A one-dimensional cluster A₂B with contact forces

The real line holds two bosons A of mass 1 and one particle B of mass 5. H = Σpᵢ²/2mᵢ + Σgᵢⱼδ(xᵢ − xⱼ) over three pairs (ħ = 1), where g(AA) = −1 and g(AB) = −2. Is A₂B stable, and where is the bottom E of its spectrum?

Decimal bounds, including those on the margin of stability, are rounded outwards (lower ones down, upper ones up). Percentages come from the printed bounds.

A pair of reduced mass μ has the cusp exp(−κ|x|), with κ = −μg: κ(AA) = 1 × 1/2 = 1/2 and κ(AB) = 2 × 5/6 = 5/3. So A₂ is bound at −½ × 1/2 × 1 = −1/4 and AB is bound at −½ × 5/3 × 2 = −5/3.

Hall–Post: the internal kinetic energy is the sum of the pairs' relative ones with weights (mᵢ + mⱼ)/7, and each weight divides that pair's energy. That gives E ≥ −(1/4)/(2/7) − 2 × (5/3)/(6/7) = −343/72 ≥ −4.7639.

Barta: E is at least the least Hψ/ψ of any positive ψ. The product ψ of the three cusps cancels every δ, and decays in each gap at the rate a = Σκ of the pairs spanning it. With vᵢ = −∂ᵢ ln ψ/mᵢ, the two orderings up to reflection have
ordering | a | v | Hψ/ψ = −Σ½mv² | probability
AAB | 13/6, 10/3 | −13/6, −7/6, 2/3 | −169/72 − 49/72 − 10/9 = −149/36 | 13/23
ABA | 13/6, 13/6 | −13/6, 0, 13/6 | −169/72 − 169/72 = −169/36 | 10/23
The least value, in ABA, proves E ≥ −169/36 ≥ −4.6945. The probabilities go as 1/Πa, halved for ABA with no separate mirror image, and averaging gives E ≤ −403/92 ≤ −4.3804.

The v need not be a gradient. Squaring ∂ᵢ + mᵢvᵢ proves E ≥ −max Σ½mv² whenever the separation speeds of two neighbours, before and after their exchange, add up to at least −2g: 2 for AA and 4 for AB. The optimum rounds to this, with v reversed and negated in mirror images.
ordering | v | Σ½mv²
AAB | −2.22, −1.22, 0.69 | 4.39865
ABA | −2.09, 0, 2.09 | 4.3681
In AAB, for instance, AA has 2 × 1 = 2 and AB has 1.91 + 2.09 = 4 with ABA. Hence E ≥ −4.39865.

For an upper bound, let the rate in a gap depend freely on the two groups that it separates: a = 2.1 for A–AB and 3.4 for B–A₂.
ordering | probability | v | Σ½mv² | contacts Σga
AAB | 0.5526 | −2.1, −1.3, 0.68 | 4.206 | −2.1 − 6.8 = −8.9
ABA | 0.4474 | −2.1, 0, 2.1 | 4.410 | −4.2 − 4.2 = −8.4
The unrounded entries give E ≤ −4.3790, and sums of 3, 8 and 24 such functions, with identical particles told apart and then symmetrized, give −4.3824, −4.3830 and −4.3831 (0.53 s).

Against E ≤ −4.3831, relative gaps are 8.7% for Hall–Post, 7.1% for Barta and 0.041% for the unrounded v, whose bound is −4.3849 (7 ms). Uncertified, the optimum's multipliers (and the trial state) give probability 0.549 (0.555) to AAB and 0.451 (0.445) to ABA, while ⟨δ⟩ is 1.22 (1.21) for AA and 1.89 (1.89) for AB.

Thresholds are −5/3 for A + AB and −1/4 for B + A₂. So A₂B is stable, by at least 2.7164 and at most 2.7183, against A + AB.